Temple and Schur bounds for Fe₄ as a sulfide-bridged chain

All 4 sites are Fe²⁺ (s = 2). H = Σ J Sᵢ·Sⱼ over 3 bonds (model values, cm⁻¹):
J = 200 on 2–3
J = 130 on 3–4
J = 100 on 1–2
Bound E(S), the lowest energy of total spin S, and find the ground state's spin.

Bounds are rounded outwards (lower ones down, upper ones up), and the squared elements w and the terms of Schur's sum are rounded up. Errors and differences come from the printed numbers.

With S(…) summing spins, H is H₀ = 130 S(2,4)·S₃ plus V = 100 S₁·S₂ + 70 S₂·S₃. If S(2,4) and S(2,3,4) have spins a and b, H₀ has Kambe's levels ε = −65 a(a+1) + 65 b(b+1) − 390. Piece by piece,
  70 S₂·S(1,3) ≥ −70×2×(4 + 1) = −700
  30 S₁·S₂ ≥ −30×2×(2 + 1) = −180
Pairs in several pieces get their full J: 70 + 30 = 100 on 1–2. So V ≥ −700 − 180 = −880.

By Weyl, a sector's nth level is at least its nth ε − 880; ρ is this bound for n = 2. Its first Kambe state has ⟨H⟩ = η ≥ E, where each bond of V adds J × projection factors × the dot product of the groups it joins. V's squared elements w to other states follow from 6j symbols, and only nonzero ones are listed. Temple gives E ≥ η − Σw/(ρ − η) if η < ρ. The Schur complement gives E ≥ L if L < ρ and Σ w/(ε − 880 − L) ≤ η − L.

S = 0, 5 multiplets: (a, b) = (4, 2) at ε = −1300, (3, 2) at −780, (2, 2) at −390, (1, 2) at −130, …
  η = −1300 + 100×(5/6)×(−6) + 70×(1/2)×(−10) = −2150, and ρ = −1660.
  To (3, 2) at −780: w = (100 − 70)²×9/7 < 1158
  Temple: E ≥ −2150 − 1158/490 ≥ −2152.37.
  Schur: L = −2152.36 works, as 1158/492.36 ≤ 2.352 ≤ 2.36.

S = 1, 12 multiplets: (a, b) = (4, 2) at ε = −1300, (3, 1) at −1040, (4, 3) at −910, (3, 2) at −780, …
  η = −1300 + 100×(5/6)×(−5) + 70×(1/2)×(−10) = −6200/3, between −2066.667 and −2066.666, and ρ = −1920.
  To (3, 1) at −1040: w = 100²×81/70 < 11572
  To (4, 3) at −910: w = 100²×5/9 < 5556
  To (3, 2) at −780: w = (5×100 − 6×70)²×1/28 < 228.6
  To (3, 3) at −390: w = 100²×1/105 < 95.24
  Temple: E ≥ −2066.667 − 17451.84/146.666 ≥ −2185.66, worse than Weyl's −2180.
  Schur: L = −2136.69 works, as 11572/216.69 + 5556/346.69 + 228.6/476.69 + 95.24/866.69 ≤ 53.404 + 16.026 + 0.48 + 0.11 = 70.02 ≤ 70.023.

S = 2, 16 multiplets: (a, b) = (4, 2) at ε = −1300, (3, 1) at −1040, (4, 3) at −910, (2, 0) at −780, …
  η = −1300 + 100×(5/6)×(−3) + 70×(1/2)×(−10) = −1900, and ρ = −1920.
  To (3, 1) at −1040: w = 100²×27/10 = 27000
  To (4, 3) at −910: w = 100²×10/7 < 14286
  To (3, 2) at −780: w = (100 − 2×70)²×9/28 < 514.3
  To (3, 3) at −390: w = 100²×6/245 < 244.9
  Temple fails, as η ≥ ρ.
  Schur: L = −2098.77 works, as 27000/178.77 + 14286/308.77 + 514.3/438.77 + 244.9/828.77 ≤ 151.033 + 46.268 + 1.173 + 0.296 = 198.77 ≤ 198.77.

S = 3, 17 multiplets: (a, b) = (4, 2) at ε = −1300, (3, 1) at −1040, (4, 3) at −910, (3, 2) at −780, …
  η = −1300 + 0 + 70×(1/2)×(−10) = −1650, and ρ = −1920.
  To (3, 1) at −1040: w = 100²×108/35 < 30858
  To (4, 3) at −910: w = 100²×15/7 < 21429
  To (3, 2) at −780: w = 70²×9/7 = 6300
  To (3, 3) at −390: w = 100²×9/245 < 367.4
  Temple fails, as η ≥ ρ.
  Schur: L = −2031.87 works, as 30858/111.87 + 21429/241.87 + 6300/371.87 + 367.4/761.87 ≤ 275.839 + 88.598 + 16.942 + 0.483 = 381.862 ≤ 381.87.

Diagonalization certifies −2151.34727 ≤ E(0) ≤ −2151.34726. Errors from that upper end, relative to η − E ≈ −2150 + 2151.34726 = 1.34726, with Schur and Ritz keeping the lowest Kambe states exactly:
  Weyl: ≥ −2180 (2127%)
  Temple: ≥ −2152.37 (76%)
  1 state: ≥ −2152.36 (75%), ≤ −2150 (100%)
  2 states: ≥ −2151.3500 (0.20%), ≤ −2151.3434 (0.29%)
  3 states: ≥ −2151.34728 (<0.01%), ≤ −2151.34725 (<0.01%)
Second-order perturbation theory, −2150 − 1158/520 ≈ −2152.23, is too low by 66% of η − E.

For other spins Weyl gives E(4) ≥ −2180 from (4, 2), E(5) ≥ −1790 from (4, 3), E(6) ≥ −1270 from (4, 4), and no less for the rest. Schur improves that to E(4) ≥ −1840.79. So S = 0 is lowest, by between −2136.69 + 2151.34726 = 14.65726 and −2066.666 + 2151.34727 = 84.68127 cm⁻¹.